Extending a lower bound as orbitals are added: 6 electrons in 5 orbitals of the molecule [SiH2]=C1OS1 with its Si–C bond stretched to 3.05 Å

The molecule CH₂OSSi (SMILES [SiH2]=C1OS1), with its Si–C bond stretched from 1.77 to 3.05 Å. Bond lengths in Å: C–S 1.74. We keep 6 electrons in 5 delocalized RHF/6-31G* orbitals, named by their main parts, and freeze the other 40. Filled in the mean field: 1 = σ(C–S) + sp(C), 2 = p(O), 3 = σ(C–S) − sp(C). Empty: 4 = p(C), 5 = σ*(C–S).

Let a_p and b_p remove an up and a down electron from orbital p, and E_pq = a_p†a_q + b_p†b_q. Then H = Σ h_pq E_pq + ½ Σ (pq|rs) (E_pq E_rs − δ_qr E_ps) is defined by these rounded integrals, with h_pq = h_qp and (pq|rs) = (qp|rs) = (rs|pq). Any others are set to zero. That can drop small repulsion integrals, apart from their mean field, which we add to h. With that and the rounding, this H is only a model of the active space. Energies are in millihartree.
h11 = −2819, h22 = −2583, h33 = −2453, h44 = −2395, h55 = −2100, h13 = 32, h15 = −301, h23 = 1, h24 = −56, h25 = 6, h34 = 12, h35 = −151
(11|11) = 580, (11|22) = 320, (11|33) = 455, (11|44) = 473, (11|55) = 501, (22|22) = 716, (22|33) = 317, (22|44) = 391, (22|55) = 334, (33|33) = 516, (33|44) = 478, (33|55) = 439, (44|44) = 559, (44|55) = 449, (55|55) = 489
(13|13) = 89, (14|14) = 55, (15|15) = 96, (23|23) = 6, (24|24) = 59, (34|34) = 50, (35|35) = 81, (45|45) = 24
(11|13) = 18, (11|15) = 90, (11|23) = −10, (11|24) = 47, (22|13) = 7, (22|15) = 32, (22|23) = 26, (22|24) = −111, (22|25) = −6, (22|34) = −12, (22|35) = 20, (33|13) = −65, (33|15) = 45, (33|23) = −13, (33|24) = 49, (33|35) = 78, (44|13) = −62, (44|14) = −16, (44|15) = 96, (44|24) = 52, (44|35) = 68, (55|13) = 14, (55|15) = 65, (55|23) = −8, (55|24) = 37, (55|35) = 17
(12|13) = −6, (12|14) = 14, (12|34) = −10, (12|45) = 7, (13|15) = −32, (13|24) = −18, (13|35) = −58, (13|45) = −7, (14|23) = −8, (14|25) = 6, (14|34) = −40, (14|35) = −7, (14|45) = 22, (15|24) = 20, (15|35) = 34, (23|24) = −12, (23|34) = 11, (24|35) = 16, (35|45) = 6

We have numbered the empty orbitals roughly in order of falling occupation, from a preliminary diagonalization of the whole active space. We begin with orbitals 1 to 4, dropping every term of H that has another, and then bring back orbital 5. H, E₀, the operators and the sums over orbitals always refer to the orbitals kept so far.

E₀ is the lowest energy of this finite-basis H for 6 electrons with total spin 0. ⟨H⟩ is linear in the moments γ_pq = ⟨E_pq⟩ and Γ(pq|rs) = ⟨E_pq E_rs⟩ − δ_qr γ_ps, the spin-free one- and two-electron reduced density matrices (RDMs). As H is real, we can take the state to be real, with γ_pq = γ_qp and Γ(pq|rs) = Γ(rs|pq) = Γ(qp|sr). Minimizing ⟨H⟩ over all values of the moments that meet a chosen set of necessary conditions is a semidefinite program, and gives a lower bound (the variational 2-RDM method, or bootstrap).

Our operators are the excitations E_pq, the triplet excitations M_pq = √6 b_p†a_q, the singlet pairs S_pq = b_q a_p + b_p a_q, the triplet pairs T_pq = √6 a_q a_p, the hole pairs S† and T†, and c_p = √2 a_p and c†. The square roots only clear fractions. Averaging a state over all directions of its spin leaves γ and Γ unchanged, so we always do so, for trial states too. Then γ and Γ determine the averages of our operators' products. Normal ordering gives
⟨E_pq†E_rs⟩ = δ_pr γ_qs + Γ(qp|rs)
⟨M_pq†M_rs⟩ = 3δ_pr γ_qs − Γ(qp|rs) − 2Γ(qs|rp)
⟨S_pq†S_rs⟩ = Γ(pr|qs) + Γ(ps|qr)
⟨T_pq†T_rs⟩ = Γ(pr|qs) − Γ(ps|qr)
For holes, add 2δ_pq w_rs + 2δ_rs w_pq − δ_ps w_rq − δ_rq w_ps to each Γ(pq|rs), where w = δ − γ.

The N-representability conditions that we impose are:
- Sum rules, two for the number of electrons and one for the total spin: Σ γ_pp = 6, Σ_r Γ(pq|rr) = 5γ_pq and Σ_r Γ(pr|rq) = −γ_pq.
- Box bounds: 0 ≤ γ_pp ≤ 2, 0 ≤ Γ(pp|qq) ≤ 4, and any other γ is within ±1 and Γ within ±2.
- ⟨A†A⟩ ≥ 0 for each single operator A above.
- The square O†O has ⟨O†O⟩ ≥ 0 for every real combination O of the operators in a chosen basis, so that their moment matrix ⟨A†B⟩ is positive semidefinite. It has a block for each type of operator, and the constant 1 counts as type E. Complete blocks give the P (S, T), Q (S†, T†) and G (E, M) conditions. With only two holes, as at the start, Q alone would already be exact.

This H is small enough to diagonalize, so we do that first. To make a trial state, we take the main kets of the exact lowest state, and optimize and round their amplitudes. This trial state, which we don't normalize, gives an upper bound. In its kets, pq creates the singlet pair a_p†b_q† + a_q†b_p†, and pp creates a_p†b_p†.
ψ = 100|11 22 33⟩ − 9|11 22 44⟩ − 6|13 22 44⟩ − 5|11 33 44⟩ − 5|22 33 44⟩
Its energy is U ≈ −9734.539, and its correlation energy, counted from its first ket, is 14.5. The orbitals hold 1.99, 2.00, 1.98 and 0.04 electrons, each rounded separately. By the gap we mean U minus the lower bound, and by a gain or loss a rise or fall of the lower bound. We also solve with complete blocks beforehand, and use that bound and E₀ to judge our progress and decide when to stop.

We start with an empty basis. The bound is then −12958.

At each step we look for single operators or small groups that would rule out the current minimizer, and shortlist them, mainly by cheap estimates that use ψ. We try each candidate by solving again, and keep the one that raises the bound most per operator. Those that we show or work through are picked afterwards: the winner, and a sample that favours large gains and violations. Choices are made before rounding, and ties or very near ties are broken arbitrarily. Gains, losses and computed bounds follow from the rounded gaps, so a very small gain or loss shows as zero. Moments, matrix entries, weights and other diagnostics are each rounded from unrounded values, so they can disagree in the last digits, or show as zero when small. Numbers are computed in floating point unless they are called proved. Proved bounds are rounded outwards, and the windows between them come from the printed numbers, as do percentages. By the minimizer we mean the optimal moments, taken near their analytic centre if they aren't unique.

In tables, O combines the new operators, and perhaps some already in the basis, so that its square has a negative average at the minimizer.

Steps 1 to 4, showing only what we keep:
step | gap | add | O | ⟨O†O⟩ | in ψ | gain
1 | 3223 | M22, M24 | M22 + M24 | −17 | <0.1 | 891
2 | 2332 | M13 | M13 − M22 | −12 | <0.1 | 300
3 | 2032 | M11 | M11 − M13 | −12 | <0.1 | 308
4 | 1724 | M31 | M13 − M31 | −12 | 0.1 | 256

The dual solution is a certificate: it writes ⟨H⟩ as the bound plus nonnegative terms, such as weighted squares. A term's slack is its value in ψ, so the slacks add up to the gap and show where the bound, or ψ, falls short. In a tight certificate, an operator's square can therefore have a large weight only if the operator nearly annihilates ψ. A certificate's split into squares isn't unique, so squares that we quote in different places can come from different splits.

Step 5. The gap is 1468. We try 22 candidates, and show 10.
Terms with most slack, taking at most one from each block: 80(2 − Γ(14|34)) has 151; 74(2 − Γ(13|44)) has 146; 61(2 + Γ(22|23)) has 121.
(a) The minimizer has Γ(14|34) = 2 (0.12 in ψ; coefficient −80 in ⟨H⟩, counting every term with this moment), Γ(11|33) = 4, Γ(13|31) = −2 and Γ(44|44) = 0. For O = S44 − 0.8 S13,
⟨O†O⟩ = 2Γ(44|44) + 0.64[Γ(11|33) + Γ(13|31)] − 3.2Γ(14|34) = 0.00 + 1.28 − 6.40 = −5.12, against 1.0 in ψ.
Adding S13 and S44 would constrain Γ(14|34), whose box-bound term has slack 151. They gain 144.
(b) The minimizer has Γ(22|34) = 2 (0.00 in ψ; coefficient −24 in ⟨H⟩), γ34 = −0.67 (0.00 in ψ; coefficient 24 in ⟨H⟩), Γ(23|42) = 2 (0.00 in ψ; coefficient −24 in ⟨H⟩), γ33 = 2, γ44 = 0, Γ(22|33) = 4, Γ(22|44) = 0, Γ(23|32) = −2 and Γ(24|42) = 0. For O = M23 + M24,
⟨O†O⟩ = [3γ33 − 2Γ(22|33) − Γ(23|32)] + [3γ44 − 2Γ(22|44) − Γ(24|42)] + 2[3γ34 − 2Γ(22|34) − Γ(23|42)] = 0.00 + 0.00 − 16.02 = −16.02, against less than 0.1 in ψ.
Adding M23 would constrain Γ(22|23), Γ(23|42), Γ(22|34), Γ(11|23) and Γ(12|31), whose box-bound terms have slack 121 + 56 + 40 + 36 + 10 = 263. It gains 252.
Gains from other candidates: E13 and E44 → 164; M14 → 0; M32 → 188; M32 and M34 → 315; M41 → 3; M42 → 115; S22† and S23† → 156; T14† and T34† → 48.
We keep M23, which moves an electron from σ(C–S) − sp(C) to p(O) and flips its spin. Since M23 puts an electron into the nearly full p(O), it nearly annihilates ψ, and its square averages to only 0.015 there. The new certificate has M23 in the square of M23 − 0.35 M22 + 0.2 M24 + 0.07 M11, with weight 33, and its cross terms with M23 supply −9.0 of the coefficient −12 of Γ(12|31) in ⟨H⟩.

Step 6. The gap is 1216. We try 22 candidates.
The off-diagonal moments that lower the minimizer's energy most, relative to ψ, are Γ(13|44) = 2 (0.03 in ψ; coefficient −124 in ⟨H⟩), Γ(24|33) = −2 (0.00 in ψ; coefficient 98 in ⟨H⟩) and Γ(14|34) = 2 (0.12 in ψ; coefficient −80 in ⟨H⟩).
As a check, we then solve for each operator not yet in block M, with these gains: M12 → 25; M14 → 63; M21 → 73; M32 → 61; M33 → 50; M34 → 122; M41 → 52; M42 → 160; M43 → 48; M44 → 50.
The best of these is also the best of our candidates. We keep M42, which moves an electron from p(O) to p(C) and flips its spin.

Steps 7 to 17, showing only what we keep:
step | gap | add | O | ⟨O†O⟩ | in ψ | gain
7 | 1056 | M34 | M23 − M34 | −12 | 0.1 | 119
8 | 937 | M41 | M34 + 0.6 M41 | −5.0 | 1.8 | 190
9 | 747 | M14 | M14 + M23 | −12 | 0.1 | 249
10 | 498 | M21 | M13 + M21 | −11 | <0.1 | 236
11 | 261.9 | M43 | M23 − 0.7 M43 | −5.9 | 2.9 | 162.0
12 | 99.9 | M32 | M23 − M32 | −12 | 0.1 | 36.6
13 | 63.3 | M12 | M12 + 0.8 M34 | −2.2 | 0.08 | 41.8
14 | 21.47 | M33 | M22 + M24 + M33 | −0.51 | 0.036 | 8.27
15 | 13.20 | S22†, S44† | S22† + 0.1 S44† | −0.070 | 0.010 | 6.92
16 | 6.28 | S24† | S24† − 0.9 S22† | −0.072 | 0.0079 | 2.56
17 | 3.72 | T12†, T23† | T12† − T23† | −0.13 | 0 | 3.00

With 20 operators added, the gap is 0.724. We stop here, and accept this gap against the 0.184 that complete blocks would leave. We try removing each operator in turn, but drop none.

The sum-of-squares certificate for the conditions that we chose, rounded to rational numbers and verified in exact arithmetic, proves E₀ ≥ −9735.263.

With the trial state, we have proved −9735.263 ≤ E₀ ≤ −9734.538, a window of 0.725, or 5.0% of ψ's correlation energy. Our earlier diagonalization gave E₀ ≈ −9734.722, so the lower bound is off by 0.541 and the upper by 0.184.

Now bring back orbital 5, σ*(C–S). That can lower E₀, so the last lower bound need not hold.

As before, we first diagonalize H, solve with complete blocks, and make a trial state:
ψ = 200|11 22 33⟩ − 18|11 22 44⟩ − 16|11 22 55⟩ − 12|22 33 55⟩ − 11|13 22 44⟩ − 10|11 33 44⟩ − 10|22 33 44⟩ + 7|13 22 55⟩ + 3|11 24 33⟩ − 3|11 24 35⟩ − 3|15 24 33⟩ + 3|22 44 55⟩ + |11 35 44⟩ + |14 22 35⟩ − |14 25 33⟩ + |15 33 44⟩
Its energy is U ≈ −9751.216, and its correlation energy, counted from its first ket, is 31. The orbitals hold 1.98, 1.99, 1.96, 0.04 and 0.03 electrons.

With the basis that we have, the bound is −12989.

No operator in the basis acts on the new orbital yet. So for as long as box bounds account for over 30% of the gap, we try whole classes of operators that do, and keep the class that gains most per operator if it closes at least a fifth of the gap. The gap is 3238.
Slack in each block or other part of the certificate, leaving out any that rounds to zero: box bounds 3208, single operators 11, M 17, S† 2.
Off the diagonal, the energy is lowered most by Γ(15|44) = −2 (0.00 in ψ; coefficient 192 in ⟨H⟩), Γ(11|15) = −2 (0.00 in ψ; coefficient 180 in ⟨H⟩), Γ(33|35) = −2 (0.00 in ψ; coefficient 156 in ⟨H⟩) and Γ(35|44) = −2 (0.00 in ψ; coefficient 136 in ⟨H⟩).
add | gain
E15, E25, E35, E45 | 249
E15, E25, E35, E45, E51, E52, E53, E54, E55 | 791
E51, E52, E53, E54 | 88
M15, M25, M35, M45 | 2230
M15, M25, M35, M45, M51, M52, M53, M54, M55 | 3178
M51, M52, M53, M54 | 1953
S15, S25, S35, S45, S55 | 312
S15†, S25†, S35†, S45†, S55† | 468
T15, T25, T35, T45 | 145
T15†, T25†, T35†, T45† | 166
We keep M15, M25, M35 and M45.

The gap is 1008.
Slack by part: box bounds 902, single operators 3, M 103.
Terms with most slack: 96(2 + Γ(15|15)) has 181; 81(2 + Γ(35|35)) has 149; 72(2 + Γ(15|53)) has 145.
Off the diagonal, the energy is lowered most by Γ(15|44) = −1.53 (0.00 in ψ; coefficient 192 in ⟨H⟩), Γ(35|44) = −1.44 (0.00 in ψ; coefficient 136 in ⟨H⟩) and Γ(15|15) = −2 (−0.12 in ψ; coefficient 96 in ⟨H⟩).
add | gain
E15, E25, E35, E45 | 152
E15, E25, E35, E45, E51, E52, E53, E54, E55 | 719
E51, E52, E53, E54 | 18
M51, M52, M53, M54 | 776
M51, M52, M53, M54, M55 | 948
S15, S25, S35, S45, S55 | 313
S15†, S25†, S35†, S45†, S55† | 395
T15, T25, T35, T45 | 119
T15†, T25†, T35†, T45† | 180
We keep M51, M52, M53 and M54.

The gap is 232.4.
Terms with most slack: 72(2 + Γ(15|53)) has 145.
Off the diagonal, the energy is lowered most by Γ(14|43) = 1.96 (−0.01 in ψ; coefficient −80 in ⟨H⟩), Γ(15|53) = −2 (0.01 in ψ; coefficient 68 in ⟨H⟩), Γ(15|44) = −0.26 (0.00 in ψ; coefficient 192 in ⟨H⟩) and Γ(22|24) = 0.16 (0.03 in ψ; coefficient −222 in ⟨H⟩).
add | gain
E15, E25, E35, E45 | 149.0
E15, E25, E35, E45, E51, E52, E53, E54, E55 | 169.7
E51, E52, E53, E54 | 18.4
M55 | 172.7
S15, S25, S35, S45, S55 | 168.3
S15†, S25†, S35†, S45†, S55† | 174.2
T15, T25, T35, T45 | 82.1
T15†, T25†, T35†, T45† | 163.6
We keep M55, which flips the spin in σ*(C–S).

If a square averages to −v at the minimizer, forcing it up to zero should raise the bound by about kv²/2, where k is its stiffness. A new operator often gains more than that, since it allows other squares too. One extra solve gives the stiffness of every square: 1/k = gᵀ(∇²Φ)⁻¹g, where g is the gradient of that average with respect to the independent moments, and Φ = −μ Σ log det is the interior-point solver's barrier, summed over the blocks and scalar inequalities, at the central path's point with μ = gap/200. These estimates can be a poor guide, so we leave them out at steps where box bounds account for much of the gap.

Step 1. The gap is 59.7. We try 23 candidates, and show 12.
Slack by part: single operators 4, M 56.
Terms with most slack: the square of M15 + 0.65 M35 + 0.42 M14 − 0.32 M22 + … with weight 37 has 20.
(a) The minimizer has Γ(24|35) = −0.53 (−0.06 in ψ; coefficient 32 in ⟨H⟩) and Γ(15|24) = −0.45 (−0.05 in ψ; coefficient 40 in ⟨H⟩). For A = E24, B = E53 and C = E51,
⟨A†A⟩ = γ44 + Γ(24|42) = 0.05
⟨A†B⟩ = Γ(24|35) = −0.53, ⟨B†B⟩ = γ33 + Γ(35|53) = 1.84
⟨A†C⟩ = Γ(15|24) = −0.45, ⟨B†C⟩ = γ13 + Γ(15|53) = 0.06, ⟨C†C⟩ = γ11 + Γ(15|51) = 1.88
So O = A + 0.3B + 0.2C has ⟨O†O⟩ = −0.20, against 0.21 in ψ.
Adding E24, E51 and E53 would give the enlarged matrix the lowest eigenvalue −0.18, whose eigenvector's square has stiffness 210, which suggests a gain of 3.4. They gain 6.8.
(b) The minimizer has Γ(24|35) = −0.53 (−0.06 in ψ; coefficient 32 in ⟨H⟩) and Γ(25|34) = 0.49 (0.03 in ψ; coefficient 0 in ⟨H⟩). For A = T23†, B = T12† and C = T45†,
⟨A†A⟩ = 6 − 3γ22 − 3γ33 + Γ(22|33) − Γ(23|32) = 0.06
⟨A†B⟩ = 3γ13 + Γ(12|23) − Γ(13|22) = 0.04, ⟨B†B⟩ = 6 − 3γ11 − 3γ22 + Γ(11|22) − Γ(12|21) = 0.08
⟨A†C⟩ = Γ(24|35) − Γ(25|34) = −1.02, ⟨B†C⟩ = Γ(14|25) − Γ(15|24) = 0.80, ⟨C†C⟩ = 6 − 3γ44 − 3γ55 + Γ(44|55) − Γ(45|54) = 5.52
So O = A − 0.8B + 0.3C has ⟨O†O⟩ = −0.45, against 0.45 in ψ.
Adding T45† would give eigenvalue −0.27 and stiffness 120, so we expect 4.4. It gains 7.3.
Gains from other candidates: S11† → 0.6; S11†, S13† and S33† → 12.5; S11†, S33† and S55† → 16.3; S13† → 0.3; S15† → 0.1; S23† → 1.0; T15 and T35 → 1.7; T14† → 0.5; T25† → 3.3; T34† → 0.2.
We keep T45†, which puts a triplet pair into p(C) and σ*(C–S).

Step 2. The gap is 52.4. We try 25 candidates, and show 10.
Off the diagonal, the energy is lowered most by Γ(15|15) = −0.35 (−0.12 in ψ; coefficient 96 in ⟨H⟩), Γ(22|24) = 0.11 (0.03 in ψ; coefficient −222 in ⟨H⟩), Γ(35|35) = −0.36 (−0.16 in ψ; coefficient 81 in ⟨H⟩) and γ15 = 0.024 (−0.001 in ψ; coefficient −602 in ⟨H⟩).
add | lowest eigenvector of the enlarged matrix | eigenvalue −v | eigenvector's square in ψ | k | kv²/2 | gain
E13, E44, E55 | 0.7 E13 + 0.5 E55 − 0.5 E44 | −0.18 | 0.011 | 210 | 3.4 | 7.6
S11† | 0.8 S22† + 0.5 S11† + 0.2 S44† + 0.04 S24† | −0.064 | 0.038 | 250 | 0.5 | 0.4
S11†, S33†, S55† | 0.6 S33† + 0.6 S11† + 0.4 S22† + 0.2 S55† + … | −0.35 | 0.13 | 110 | 6.7 | 16.1
S13† | 0.7 S22† − 0.6 S13† + 0.2 S44† + 0.1 S24† | −0.056 | 0.029 | 350 | 0.5 | 1.0
S15† | 0.7 S15† − 0.6 S22† + 0.4 S24† − 0.03 S44† | −0.029 | 0.0067 | 230 | 0.1 | 0.2
S33† | 0.8 S22† + 0.6 S33† + 0.2 S44† + 0.03 S24† | −0.059 | 0.033 | 320 | 0.6 | 1.4
T15†, T35† | 0.7 T15† + 0.7 T35† − 0.07 T23† + 0.06 T12† + … | −0.22 | 0.009 | 72 | 1.7 | 5.5
T25† | 0.8 T25† + 0.5 T12† − 0.3 T23† − 0.03 T45† | −0.038 | 0.015 | 95 | 0.1 | 0.7
T34† | 0.7 T34† − 0.7 T12† − 0.1 T23† + 0.04 T45† | −0.017 | 0.032 | 42 | <0.1 | 0.0
T35† | 0.7 T12† − 0.5 T23† + 0.4 T35† − 0.1 T45† | −0.0078 | 0.075 | 86 | <0.1 | 0.0
We keep S11†, S33† and S55†. The new certificate has S55† in the square of S11† + 0.89 S33† + 0.23 S55† + 0.2 S44† + …, with weight 54, and its cross terms with S55† supply 51 of the coefficient 96 of Γ(15|15) in ⟨H⟩.

Step 3. The gap is 36.3. We try 23 candidates.
Slack by part: single operators 2.8, M 26.1, S† 3.7, T† 3.7.
Off the diagonal, the energy is lowered most by Γ(22|24) = 0.12 (0.03 in ψ; coefficient −222 in ⟨H⟩), Γ(14|34) = 0.27 (0.11 in ψ; coefficient −80 in ⟨H⟩) and γ15 = 0.020 (−0.001 in ψ; coefficient −602 in ⟨H⟩).
As a check, we then solve for each operator not yet in block S†, with these gains: S12† → 0.2; S13† → 7.3; S14† → 0.1; S15† → 0.5; S23† → 0.3; S25† → 0.4; S34† → 0.3; S35† → 0.1; S45† → 0.1.
And for each not yet in block T†: T13† → 0.3; T14† → 0.2; T15† → 0.1; T24† → 0.1; T25† → 1.3; T34† → 0.1; T35† → 0.1.
The best of these is also the best of our candidates. We keep S13†, which puts a singlet pair into σ(C–S) + sp(C) and σ(C–S) − sp(C). To see why S13† and S44† go together, note that S13†|13 22 44⟩ = −S44†|11 22 33⟩. These kets have amplitudes −11 and 200 in ψ, so they cancel in S13† − 0.055 S44†. Its square averages to 0.0051 in ψ, against 0.017 for S13† alone. The new certificate has S13† in the square of S13† − 0.1 S44† − 0.07 S24† − 0.06 S22† + …, with weight 182, and its cross terms with S13† supply −70 of the coefficient −80 of Γ(14|34) in ⟨H⟩.

Step 4. The gap is 28.97. We try 23 candidates, and show 6.
Gains from some candidates: E31 and E45 → 2.18; S14† and S35† → 2.38; S45† → 0.77; T13† → 1.11; T14† and T35† → 2.24; T25† → 1.29.
A larger group can help where its members can't. So when progress is slow, we may also add many of a block's operators at once, and repeatedly drop those that the certificate needs least. Of the groups along the way that are small enough for one step (never over 14) and keep over 15% of the gain that the pruning starts with, we take the one that gains most per operator. Blocks that are hardly violated or lack fewer than four operators are left out. A dash means that the operators added gain too little to be worth pruning, or that pruning left no such group.
block | lowest eigenvalue if complete | missing operators | gain from all | group left by pruning | its gain | per operator
E | −0.33 | 26 | 24.42 | E13, E15, E31, E35, E41, E42, E44, E51, E53, E55 | 18.62 | 1.86
S | −0.047 | 15 | 2.49 | – | – | –
S† | −0.053 | 8 | 7.30 | S15†, S35† | 3.18 | 1.59
T | −0.12 | 10 | 1.56 | – | – | –
T† | −0.16 | 7 | 6.43 | T14†, T15†, T25†, T35† | 4.64 | 1.16
We keep E13, E15, E31, E35, E41, E42, E44, E51, E53 and E55.

Step 5. The gap is 10.35. We try 37 candidates, and show 9.
Slack by part: single operators 0.2, E 2.8, M 6.0, S† 1.4.
Terms with most slack: the square of M45 − 0.92 M23 − 0.71 M14 − 0.69 M21 + … with weight 12 has 2.2; the square of E35 + 0.85 E15 − 0.32 E31 − 0.3 E13 + … with weight 144 has 2.0; the square of S11† + 0.69 S33† − 0.36 S13† + 0.16 S55† + … with weight 74 has 1.0.
Off the diagonal, the energy is lowered most by Γ(15|15) = −0.20 (−0.12 in ψ; coefficient 96 in ⟨H⟩), γ15 = 0.011 (−0.001 in ψ; coefficient −602 in ⟨H⟩) and Γ(22|24) = 0.058 (0.029 in ψ; coefficient −222 in ⟨H⟩).
add | eigenvector | −v | in ψ | k | kv²/2 | gain
E23 | 0.7 E15 + 0.5 E13 − 0.4 E23 + 0.3 E55 + … | −0.0027 | 0.0074 | 1900 | 0.01 | 0.02
E24 | 0.7 E24 + 0.5 E35 + 0.4 E15 − 0.3 E13 + … | −0.060 | 0.0087 | 1300 | 2.3 | 2.40
E43 | 0.9 E15 − 0.4 E13 − 0.2 E35 + 0.03 E43 + … | −0.0017 | 0.010 | 11000 | 0.02 | 0.03
E45 | 0.6 E45 − 0.6 E31 + 0.5 E35 + 0.2 E13 + … | −0.023 | 0.021 | 960 | 0.25 | 0.34
E54 | 0.8 E13 − 0.6 E54 − 0.2 E44 + 0.2 E55 + … | −0.025 | 0.018 | 680 | 0.21 | 0.40
S33, S44, S55 | 0.8 S55 + 0.6 S44 + 0.1 S33 | −0.031 | 0.029 | 370 | 0.18 | 0.15
S14† | 0.6 S11† − 0.4 S14† + 0.3 S13† + 0.3 S33† + … | −0.0031 | 0.0055 | 2500 | 0.01 | 0.04
S15† | 0.7 S15† + 0.5 S24† − 0.4 S13† + 0.3 S11† + … | −0.015 | 0.010 | 5500 | 0.62 | 1.05
T15†, T24†, T35† | 0.7 T15† − 0.6 T24† + 0.4 T35† − 0.08 T23† + … | −0.054 | 0.0033 | 290 | 0.42 | 1.24
We keep E24, which moves an electron from p(C) to p(O). Note that E24|11 33 44⟩ = E42|11 22 33⟩. These kets have amplitudes −10 and 200 in ψ, so they cancel in E24 + 0.05 E42. Its square averages to 0.0041 in ψ, against 0.0088 for E24 alone. The new certificate has E24 in the square of E24 + 0.29 E35 + 0.26 E15 + 0.08 E42 + …, with weight 67, and its cross terms with E24 supply 34 of the coefficient 40 of Γ(15|42) in ⟨H⟩.

With 25 operators added, the gap is 7.95. We stop here to keep the program small. We try removing each operator in turn, and drop T12†, T23† and T45†, which add little. The gap is then 7.95.

The sum-of-squares certificate for the conditions that we chose, rounded to rational numbers and verified in exact arithmetic, proves E₀ ≥ −9759.17. These are some of its main squares:
weight | operator | slack
169 | S13† − 0.21 S33† − 0.09 S44† − 0.08 S24† + … | 0.3
144 | E35 + 0.71 E15 − 0.32 E31 + 0.28 E44 + … | 1.0
91 | S11† + 0.69 S33† + 0.15 S55† + 0.12 S44† + … | 0.6
59 | E13 + 0.52 E55 − 0.48 E44 + 0.06 E31 + … | 0.6
54 | M13 + 0.56 M31 + 0.28 M15 + 0.25 M55 + … | 0.4
Since S13† puts an electron into the nearly full σ(C–S) + sp(C), it nearly annihilates ψ, and its square averages to only 0.017 there.

With the trial state, we have proved −9759.17 ≤ E₀ ≤ −9751.21, a window of 7.96, or 26% of ψ's correlation energy. Our earlier diagonalization gave E₀ ≈ −9751.51, so the lower bound is off by 7.66 and the upper by 0.30.

Here is a summary, with the gaps that complete blocks would leave, alone and with the T1 and T2 conditions (⟨O†O + OO†⟩ ≥ 0 for every cubic O):
orbitals | operators kept | gap | with P, Q and G | with T1 and T2 too
4 | 20 | 0.724 | 0.184 | 0.184
5 | 42 | 7.95 | 2.173 | 0.299